12 repelling beads joined by 21 springs

Classical beads a to l move in a plane. Each of the springs ab, ad, af, ai, bc, bg, bj, cd, de, dh, ef, ej, el, fg, fi, gh, gl, hi, hk, ij, jk has the energy r²/2, and each of the 66 pairs of beads adds 1/r², r being their distance. Springs can cross. Enclose the lowest energy E₀.

Bounds are rounded outwards (lower ones down, upper ones up), the best c down, and energies in other dimensions up. Unless stated otherwise, gaps come from the printed bounds.

For any w > 0, 1/r² ≥ m(w) − wr²/2 with m = √(2w), and equality at w = 2/r⁴. Giving each pair a weight w leaves Σ m(w) plus a quadratic form in the positions, with the matrix Ω = L − L(w), where L is the springs' graph Laplacian and L(w) that of the weights. So Ω ⪰ 0 proves E₀ ≥ Σ m(w).

Equal weights. The degrees are 4, 4, 2, 4, 4, 4, 4, 4, 4, 4, 2, 2, and det(λ − L) = λ(λ − 2)(λ − 3)²(λ − 4)³(λ − 6)(λ² − 8λ + 9)². Its lowest nonzero root, 1.3542, must cover the eigenvalue 12w of L(w), so w = 0.1128 (rounded down) and E₀ ≥ 31.34.

Paths. There are 21, 36, 9 pairs at graph distances D = 1, 2, 3. Try w = c/D⁴. By Cauchy–Schwarz a pair's r² is at most D times the sum of r² along a shortest path, so it loads each spring there by c/D³, shared equally among such paths. The loads, divided by c, are
bg bj de dh ej gh: 1 + 5/8 + 1/27 = 1.662
bc cd el gl hk jk: 1 + 3/8 + 2/27 = 1.4491
ab ad ef fg hi ij: 1 + 3/8 + 1/27 = 1.412
af ai fi: 1 + 2/8 + 1/27 = 1.287
Loads up to 1 keep Ω ⪰ 0, so c ≈ 0.6017. The unrounded c gives m ≈ 1.0970, 0.2742, 0.1219 and E₀ ≥ 34.00. Testing Ω directly allows c = 0.7495, for 37.95.

Free weights. E is convex in the Gram matrix of the beads, so its minimum in 11 dimensions is easy to find, and its unrounded distances give the best w, here rounded down.
pairs | D | r | w | m | r in 2D
ab ad ef fg hi ij | 1 | 1.390 | 0.536 | 1.0354 | 0.98
af ai fi | 1 | 1.296 | 0.708 | 1.1900 | 1.10
bc cd el gl hk jk | 1 | 1.385 | 0.544 | 1.0431 | 1.39
bg bj de dh ej gh | 1 | 1.507 | 0.388 | 0.8809 | 1.15–2.82
ac fl ik | 2 | 1.935 | 0.142 | 0.5329 | 1.62
ae ag ah aj bf bi df di ei fh fj gi | 2 | 1.895 | 0.155 | 0.5568 | 1.49–2.01
bd eg hj | 2 | 1.592 | 0.311 | 0.7887 | 1.67
be bh dg dj eh gj | 2 | 1.881 | 0.159 | 0.5639 | 2.45
bk bl ce cg ch cj dk dl ek gk hl jl | 2 | 2.405 | 0.0597 | 0.3455 | 2.54–3.60
ak al cf ci fk il | 3 | 2.768 | 0.034 | 0.2608 | 2.63
ck cl kl | 3 | 3.022 | 0.0239 | 0.2186 | 3.91
Ω has the diagonal 0.682, 1.086, 0.415, 1.086, 1.086, 0.682, 1.086, 1.086, 0.682, 1.086, 0.415, 0.415, and exact elimination finds only the positive pivots 0.682, 0.770, 0.218, 0.170, 0.474, 0.282, 0.01, 0.03, 0.005, 0.007, 0.002. So E₀ ≥ 41.72. Weights of 14 digits (0.01 s) give 41.75, and with the best of 150 descents in 2D,
41.75 ≤ E₀ ≤ 48.74.

Relative to the upper bound, the gap is 36% with equal weights, 30% with paths, 22% with the best c and 14% with free weights. The relaxed optimum spans 5 dimensions (numerically), with Σx² = 7.04, 7.04, 4.42, 1.90, 1.90 along its principal axes. The trial has Σx² = 14.3, 14.3. Of the gap, from unrounded values, 8.5% is the quadratic form Ω, and the tangents lose 91.5%, led by the rows of bg (39.4%), ab (23.1%) and bk (10.3%). The best energies found in 1D (84.99) and in 3D (44.01) obey the same bound.